A four-state model of the π population of C2 in all-trans-decapentaene, bounded by hand

All-trans-decapentaene, C₁₀H₁₂, has the SMILES C=C/C=C/C=C/C=C/C=C, whose order numbers its heavy atoms. It is held planar, with these (y, z) in Å and their images under (y, z) → (−y, −z): C1 (−0.24, 5.55), C2 (0.39, 4.35), C3 (−0.29, 3.07), C4 (0.35, 1.88), C5 (−0.32, 0.60), H on C1 (−1.33, 5.62), H on C1 (0.31, 6.48). The other hydrogens lie on the outer bisectors, with C–H = 1.09 Å. Take the Coulomb Hamiltonian Ĥ of 8 of its 10 valence π electrons (64 electrons in all are frozen) in 8 orbitals: π₂² π₃² π₄² π₅² of Hartree–Fock (RHF) in 6-31G, and the lowest 4 of the 5 virtual π combinations closest to the STO-3G space. A is the π population of C2, the number of electrons in its atomic orbital, averaged over its C₂h images. Atomic orbitals are the valence STO-3G functions, projected on all valence π orbitals, inactive ones included, and Löwdin-orthogonalized.

Keep only the RHF determinant Φ and the normalized parts π₅² → π₆² of ĤΦ, π₃ → π₇ of AΦ and π₄ π₅ → π₆ π₇ of ĤΦ. In that order, rounding defines a finite model. With rows separated by semicolons, the energy above Φ's, in 0.01 Eh, is
H = [0, 5, 0, 6; 5, 44, 0, −13; 0, 0, 49, 4; 6, −13, 4, 72],
and A = 0.9796 + 0.01B, with
B = [0, 0, 19, 0; 0, 0, 0, 0; 19, 0, −6, 0; 0, 0, 0, 0].
Enclose ⟨B⟩ in the lowest eigenvector ψ of H, whose eigenvalue is E₀. Bounds are rounded outwards.

The bounds on s² and 2sΔ, and the second proof's energy U, are rounded up before they are used. Widths and the percentage come from the printed numbers.

Without its first row and column, H has Gershgorin discs that start at 44 − 13 = 31, 49 − 4 = 45 and 72 − 13 − 4 = 55. By interlacing, its second eigenvalue is at least β = 31. The discs of B give −25 ≤ B ≤ 19. A trial vector with mean energy U and variance σ² is within an angle of ψ whose sine s obeys s² ≤ σ²/(σ² + (β − U)²). If B has mean b and variance Δ² in it, splitting ψ along and across it gives b − 2sΔ − s²(b + 25) ≤ ⟨B⟩ ≤ b + 2sΔ + s²(19 − b).

Φ itself has U = b = 0, σ² = 5² + 6² = 61 and Δ² = 19² = 361. So s² ≤ 61/(61 + 31²) ≈ 0.0597, 2sΔ ≤ 9.29, and ⟨B⟩ lies in [−11, 11].

First-order perturbation theory gives (1, −5/44, 0/49, −6/72), and 20 times that rounds to v = (20, −2, 0, −2). Then v·v = 408, Hv = (−22, 38, −8, 2) and Bv = (0, 0, 380, 0), so U = −520/408 ≈ −1.27451, σ² = 1996/408 − U² ≈ 3.2678, b = 0/408 ≈ 0.000 and Δ² = 144400/408 − b² ≈ 353.9. So s² ≤ 3.2678/(3.2678 + 32.275²) ≈ 0.00313, 2sΔ ≤ 2.11, and ⟨B⟩ lies in [−2.2, 2.2].

Correcting each entry but the first by its residual over H_ii − U gives (20, −2 − 35.5/45.3, 8/50.3, −2 + 0.5/73.3), and 5 times that rounds to v = (100, −14, 1, −10). Then v·v = 10297, Hv = (−130, 14, 9, 66) and Bv = (19, 0, 1894, 0), so U = −13847/10297 ≈ −1.344761, σ² = 21533/10297 − U² ≈ 0.28281, b = 3794/10297 ≈ 0.368 and Δ² = 3587597/10297 − b² ≈ 348.3. So s² ≤ 0.28281/(0.28281 + 32.345²) ≈ 0.000271, 2sΔ ≤ 0.615, and ⟨B⟩ lies in [−0.3, 1.0].

A second proof needs no gap. If H + λB − L is positive, its mean in ψ gives λ⟨B⟩ ≥ L − E₀ ≥ L − U, with U = −1.3447 from the last v. Each L is just under the lowest eigenvalue of H + λB, found numerically, at the best of 12 round λ of each sign. For λ = 0.02 and L = −1.3452 that matrix is [1.3452, 5, 0.38, 6; 5, 45.3452, 0, −13; 0.38, 0, 50.2252, 4; 6, −13, 4, 73.3452]. Eliminating from the last row up, exactly but shown rounded, leaves [0.85437, 6.06346, 0.05278; 6.06346, 43.04103, 0.70898; 0.05278, 0.70898, 50.00705], then [0.85431, 6.06272; 6.06272, 43.03098], and finally 0.85431 − 6.06272²/43.03098 ≈ 0.0001. All pivots are positive, so ⟨B⟩ ≥ (−1.3452 + 1.3447)/0.02 = −0.025.

For λ = −0.02 and L = −1.3577 that matrix is [1.3577, 5, −0.38, 6; 5, 45.3577, 0, −13; −0.38, 0, 50.4777, 4; 6, −13, 4, 73.3577]. Eliminating from the last row up, exactly but shown rounded, leaves [0.86695, 6.06328, −0.70716; 6.06328, 43.05392, 0.70886; −0.70716, 0.70886, 50.25959], then [0.857, 6.07326; 6.07326, 43.04392], and finally 0.857 − 6.07326²/43.04392 ≈ 0.0001. All pivots are positive, so ⟨B⟩ ≤ (−1.3577 + 1.3447)/(−0.02) = 0.65.

The second proof's interval is 1.9 times narrower than the first proof's best. Together they put ⟨B⟩ in [−0.025, 0.65], and this model's ⟨A⟩ in [0.97935, 0.9861]. Diagonalization (uncertified) gives E₀ = −1.3486, a second eigenvalue of 39.8 against β = 31, and ⟨B⟩ = 0.314, of whose size the width is 215%. With all ¹Ag states of these orbitals, ⟨A⟩ would be 0.982; the bounds cover neither the truncation nor the rounding.